Which solvable potential comes closest to a potential that changes its power?

In the continuum in three dimensions, H = −∇² + V(r) (ħ = 1, mass ½), with V(r) = 4r arctan(r). With n radial nodes, bound the levels (n = 0, ℓ = 0), (n = 0, ℓ = 1), (n = 1, ℓ = 1) and (n = 2, ℓ = 0) by pointwise comparison with solvable potentials. Errors, in brackets, are relative to the kinetic energy.

Bounds are rounded outwards (lower ones down, upper ones up). Errors and the gap come from the printed numbers.

Let U be V plus the centrifugal term. If U − W ≥ c everywhere, min–max puts each level above c plus W's level, and U − W ≤ c puts it below. Each c is proved in interval arithmetic, for rounded parameters. Only some of the forms tried are listed. On each side the last is the best, leaving aside any that barely improves on a simpler one. Errors are measured from the middle of the node count's interval.

For n = 0, ℓ = 0, U = 4r arctan(r), and a validated node count gives 5.1624 < E < 5.1625, with a kinetic energy near 2.29.
- The Coulomb form, W = s(s − 1)/r² − b/r, has the level −b²/(2n + 2s)². With s = 1 and b = 2.64: W = −2.64/r and U − W ≥ 5.449, tightest at r ≈ 0.76. Adding −(2.64/2)² ≈ −1.742 gives E ≥ 3.70 (64%).
- The Pöschl–Teller form, W = α²s(s − 1)/sinh²(αr) − α²b(b + 1) sech²(αr), has the level −α²(b − s − 2n)² if b > s + 2n. With α = 0.48, s = 0.99 and b = 7.62: W = −0.00228096/sinh²(0.48r) − 15.13368576 sech²(0.48r) and U − W ≥ 15.2541, tightest at r ≈ 0.43 and 1.3. Adding −(0.48·6.63)² ≈ −10.1277 gives E ≥ 5.126 (1.6%).
- From below, the search found no gain from moving s away from 1 in the Coulomb form.
- The oscillator form, W = s(s − 1)/r² + b²r², has the level b(4n + 2s + 1). With s = 1 and b = 1.62: W = 2.6244r² and U − W ≤ 0.519, tightest at r ≈ 0.97. Adding 1.62·3 ≈ 4.860 gives E ≤ 5.38 (9.5%).
- From above, the search found no gain from moving s away from 1 in the oscillator form.
The gap is 11%. This is how far the two best curves lie from U:
r | 0.24 | 0.5 | 0.87 | 1.3 | 1.8
probability inside r | 2% | 15% | 50% | 84% | 98%
Pöschl–Teller, below | 0.078 | 0.006 | 0.023 | 0.00005 | 0.161
oscillator, above | 0.444 | 0.248 | 0.014 | 0.196 | 1.363

For n = 0, ℓ = 1, U = 4r arctan(r) + 2/r², and a validated node count gives 8.1940 < E < 8.1941, with a kinetic energy near 3.51.
- Coulomb, with s = 2 and b = 6.98: W = 2/r² − 6.98/r and U − W ≥ 10.002, tightest at r ≈ 1.1. Adding −(6.98/4)² ≈ −3.045 gives E ≥ 6.95 (35%).
- Pöschl–Teller, with α = 0.39, s = 1.96 and b = 10.8: W = 0.28619136/sinh²(0.39r) − 19.383624 sech²(0.39r) and U − W ≥ 20.0485, tightest at r ≈ 0.77 and 1.7. Adding −(0.39·8.84)² ≈ −11.8859 gives E ≥ 8.162 (0.91%).
- Oscillator, with s = 2 and b = 1.46: W = 2/r² + 2.1316r² and U − W ≤ 1.157, tightest at r ≈ 1.3. Adding 1.46·5 ≈ 7.300 gives E ≤ 8.46 (7.6%).
- The trigonometric Rosen–Morse form, W = s(s − 1)α²/sin²(αr) − bα cot(αr), has the level −b²/(2n + 2s)² + α²(n + s)² inside a wall at π/α. With α = 0.86, s = 2.67 and b = 7.68: W = 3.29780244/sin²(0.86r) − 6.6048 cot(0.86r) and U − W ≤ 5.143, tightest at r ≈ 0.77 and 1.7. Adding 2.2962² − (7.68/5.34)² ≈ 3.204 gives E ≤ 8.35 (4.4%).

For n = 1, ℓ = 1, U = 4r arctan(r) + 2/r², and a validated node count gives 13.1835 < E < 13.1836, with a kinetic energy near 5.32.
- Coulomb, with s = 2 and b = 12.4: W = 2/r² − 12.4/r and U − W ≥ 14.159, tightest at r ≈ 1.5. Adding −(12.4/6)² ≈ −4.271 gives E ≥ 9.88 (62%).
- Pöschl–Teller, with α = 0.32, s = 1.95 and b = 15.2: W = 0.189696/sinh²(0.32r) − 25.214976 sech²(0.32r) and U − W ≥ 26.0636, tightest at r ≈ 0.68 and 2.4. Adding −(0.32·11.25)² ≈ −12.9600 gives E ≥ 13.103 (1.5%).
- Oscillator, with s = 2 and b = 1.26: W = 2/r² + 1.5876r² and U − W ≤ 2.526, tightest at r ≈ 1.9. Adding 1.26·9 ≈ 11.340 gives E ≤ 13.87 (13%).
- Trigonometric Rosen–Morse, with α = 0.72, s = 2.83 and b = 10.3: W = 2.68474176/sin²(0.72r) − 7.416 cot(0.72r) and U − W ≤ 7.728, tightest at r ≈ 0.69 and 2.3. Adding 2.7576² − (10.3/7.66)² ≈ 5.796 gives E ≤ 13.53 (6.5%).

For n = 2, ℓ = 0, U = 4r arctan(r), and a validated node count gives 15.364 < E < 15.365, with a kinetic energy near 6.07.
- Pöschl–Teller, with α = 0.32, s = 0.99 and b = 15.6: W = −0.00101376/sinh²(0.32r) − 26.517504 sech²(0.32r) and U − W ≥ 26.718, tightest at r ≈ 0.31 and 2.6. Adding −(0.32·10.61)² ≈ −11.527 gives E ≥ 15.19 (2.9%).
- Trigonometric Rosen–Morse, with α = 0.74, s = 1.93 and b = 8.23: W = 0.98288724/sin²(0.74r) − 6.0902 cot(0.74r) and U − W ≤ 9.176, tightest at r ≈ 0.45 and 2.7. Adding 2.9082² − (8.23/7.86)² ≈ 7.361 gives E ≤ 16.54 (19%).
- Oscillator, with s = 1 and b = 1.19: W = 1.4161r² and U − W ≤ 3.219, tightest at r ≈ 2.1. Adding 1.19·11 ≈ 13.090 gives E ≤ 16.31 (16%).

By these comparisons, the step from (n = 1, ℓ = 1) up to (n = 2, ℓ = 0) is between 1.6 and 3.3, which proves their order.